Is there a complete gap above band 6 of a tetragonal lattice with space group P42₁2?

An atom in the infinite continuum has H = −∇² + V with

V = 1.5 cos z + 0.8 (cos x sin z − cos y sin z) + 0.8 (sin 2x sin y + sin x sin 2y).

The coordinates are the phases bᵢ·r of the cell's reciprocal basis, so ∇² = ∂x² + ∂y² + 0.75∂z², with energies in units of ħ²b₁²/2m. Reciprocal vectors G = (h, j, l) have integer entries, and |G|² = h² + j² + 0.75l². Bound Δ = min E₇(k) − max E₆(k), over the whole Brillouin zone of the primitive cell.

Bounds are rounded outwards (lower ones down, upper ones up), and squared distances are rounded up. Percentages and bounds on Δ come from the printed numbers, unless marked “before rounding” or “by slope”.

Term by term V ≥ −(1.5×1 + 0.8×2 + 0.8×2) = −4.7, and subdividing the cell proves V ≥ v = −2.74. Treated as separate oscillators (uncertified), the wells give Δ ≈ 0.43.

well at (in units of π) | per primitive cell | V | curvatures κ | quanta √(2κ) | lowest level
(0.70, 0.70, 1) | 4 | −2.73 | 0.751, 2.84, 3.70 | 1.23, 2.38, 2.72 | 0.44
(1, 0, 0.74) | 2 | −2.19 | 0.584, 0.584, 1.64 | 1.08, 1.08, 1.81 | −0.21

Symmetry and time reversal leave 1/16 of the zone, a polyhedron with corners Γ = (0, 0, 0), Z = (0, 0, 1/2), X = (1/2, 0, 0), R = (1/2, 0, 1/2), M = (1/2, 1/2, 0) and A = (1/2, 1/2, 1/2), where |k|² ≤ 11/16. Plane waves up to a cutoff give upper bounds. On the rest H(k) ≥ d(G) = (|G| − |k|max)² − 2.74. If every d exceeds 1, subtracting Σ V|G⟩⟨G|V/(d − 1) over them (Schur) gives a lower matrix, whose levels below 1 are lower bounds at every k. Where a coarse search puts the edges, the two matrices give:

G² up to | waves | least d | E₆ at M | E₇ at (1/4, 0, 1/2)
3 | 29 | (√4 − 0.829)² − 2.74 ≈ −1.4 | ≤ 1.0275, no lower bound | ≤ 0.8848, no lower bound
5.75 | 81 | (√6.75 − 0.829)² − 2.74 ≈ 0.4 | ≤ 0.7519, no lower bound | ≤ 0.7033, no lower bound
9.75 | 147 | (√10 − 0.829)² − 2.74 ≈ 2.7 | [0.6999, 0.7298] | [0.6578, 0.6771]
14.75 | 277 | (√15.75 − 0.829)² − 2.74 ≈ 7.1 | [0.7177, 0.7203] | [0.67089, 0.67156]
20 | 455 | (√20.75 − 0.829)² − 2.74 ≈ 11.1 | [0.71857, 0.71877] | [0.671201, 0.671266]

With 455 waves, the symmetry points and corners show that Δ ≤ 0.6978 − 0.7185 = −0.0207:

k | levels for V = 0 | lower bands, roughly | E₆ | E₇
Γ | 0, 3/4 (×2), 1 (×4) | −0.957, −0.246, 0.0003, 0.0003, 0.010 | [0.6732, 0.6734] | [0.6987, 0.6988]
Z | 3/16 (×2), 19/16 (×8) | −0.953, −0.258, 0.005, 0.005, 0.015 | [0.5977, 0.5978] | [0.7101, 0.7102]
X | 1/4 (×2), 1 (×4), 5/4 (×4) | −0.726, −0.726, 0.049, 0.049, 0.287 | [0.2865, 0.2867] | [0.8071, 0.8073]
R | 7/16 (×4), 23/16 (×8) | −0.722, −0.722, 0.046, 0.046, 0.276 | [0.2760, 0.2762] | [0.7552, 0.7554]
M | 1/2 (×4), 5/4 (×8) | −0.544, −0.544, −0.435, −0.435, 0.719 | [0.7185, 0.7188] | [0.7598, 0.7600]
A | 11/16 (×8) | −0.541, −0.541, −0.431, −0.431, 0.675 | [0.6752, 0.6756] | [0.6976, 0.6978]

In between, use that H(k) − |k|² is affine in k. Cut the domain into eight cells and freeze the six lowest states of each centre. Their top Ritz value is at least E₆ and convex in k, so the corners prove E₆ ≤ 0.9161:

corners (worst 6 cells) | top Ritz value there
Γ, Z, R, (1/4, 1/4, 1/4) | 0.9161, 0.8403, 0.6732, 0.6549
(1/4, 1/4, 1/4), X, R, A | 0.7383, 0.4729, 0.3737, 0.8893
(1/4, 1/4, 0), X, M, (1/4, 1/4, 1/4) | 0.7036, 0.4286, 0.8880, 0.7313
Γ, X, R, (1/4, 1/4, 1/4) | 0.8844, 0.4396, 0.4771, 0.7109
(1/4, 1/4, 1/4), X, M, A | 0.7505, 0.4881, 0.8357, 0.8555
Γ, X, (1/4, 1/4, 0), (1/4, 1/4, 1/4) | 0.8446, 0.5738, 0.6501, 0.6779

For E₇, cut the domain afresh, and in each cell add to the lower matrix a large multiple of the projector on the centre's six lowest states. That has rank six, so the least eigenvalue μ is still at most E₇. For any point c, μ − |k − c|² is concave in k, so its least value at the corners bounds the whole cell. With rounded entries this gives E₇ ≥ 0.4701:

corners (worst 6 cells) | μ there | c | squared distance to c | least difference
Γ, X, R, (1/4, 1/4, 1/4) | 0.5268, 0.7201, 0.6562, 0.7241 | (0.18, 0, 0.18) | 0.0567, 0.1267, 0.1792, 0.0711 | 0.4701
(1/4, 1/4, 1/4), Z, R, (1/4, 1/4, 1/2) | 0.7496, 0.4998, 0.5871, 0.7456 | (0.16, 0, 0.5) | 0.1175, 0.0256, 0.1156, 0.0706 | 0.4715
Γ, X, M, (1/4, 1/4, 1/4) | 0.5299, 0.6290, 0.7318, 0.7488 | (0.15, 0.15, 0) | 0.0450, 0.1450, 0.2450, 0.0669 | 0.4840
(1/4, 1/4, 1/4), X, M, A | 0.7060, 0.5788, 0.7170, 0.6202 | (0.5, 0.23, 0.23) | 0.0632, 0.0926, 0.1126, 0.1276 | 0.4862
(1/4, 0, 1/4), Z, R, (1/4, 1/4, 1/4) | 0.6745, 0.5084, 0.6407, 0.7287 | (0.12, 0, 0.5) | 0.0638, 0.0144, 0.1444, 0.1263 | 0.4940
Γ, Z, (1/4, 0, 1/4), (1/4, 1/4, 1/4) | 0.6235, 0.5547, 0.6688, 0.7541 | (0, 0, 0.34) | 0.0867, 0.0192, 0.0686, 0.1311 | 0.5355

Conversely, E₆ ≥ 0.71857 at M and E₇ ≤ 0.6202 at about (0.107, 0.001, 0.500), found by the bisection below, so Δ ≤ −0.09837. The slack is the distance to that, as a share of its size. Now bisect the worst cell repeatedly, each half keeping its parent's bound if that is better. Here the corner values and distances aren't rounded. For comparison, the last column uses only that √(E + 2.74) has slope at most 1 in k, with at least as many cells.

cells | max E₆ ≤ | min E₇ ≥ | Δ ≥ | slack | time | Δ ≥, by slope
3 + 3 | 1.2111 | 0.3425 | −0.8686 | 783% | 1.6 s | −3.2960
8 + 8 | 0.9161 | 0.4726 | −0.4435 | 351% | 5.7 s | −2.4960
40 + 40 | 0.7807 | 0.5961 | −0.1846 | 88% | 33 s | −1.3867
200 + 200 | 0.7286 | 0.6162 | −0.1124 | 14% | 160 s | −0.7333
800 + 800 | 0.7202 | 0.6197 | −0.1005 | 2.2% | 630 s | −0.4206

So −0.1005 ≤ Δ ≤ −0.09837, and the bands overlap. Before rounding, the cutoff's uncertainty in the two levels behind the upper bound makes up 12% of this interval. Discarding the cells whose bounds rule them out puts the minimum within 0.23 of (0.107, 0.001, 0.5), up to symmetry. The symmetry points and corners alone overestimate Δ by at least 0.6976 − 0.7188 + 0.09837 = 0.07717.

The same proof at other depths gives:

V scaled by | max E₆ | min E₇ | Δ
0.5 | [1.1226, 1.1279] | [0.9142, 0.9149] | [−0.2137, −0.2077]
1 | [0.71857, 0.7202] | [0.6197, 0.6202] | [−0.1005, −0.09837]
1.5 | [0.0266, 0.0389] | [0.1624, 0.1826] | [0.1235, 0.1560]
2 | [−0.8061, −0.7933] | [−0.5309, −0.4953] | [0.2624, 0.3108]

The gap opens between 1 and 1.5 times this depth.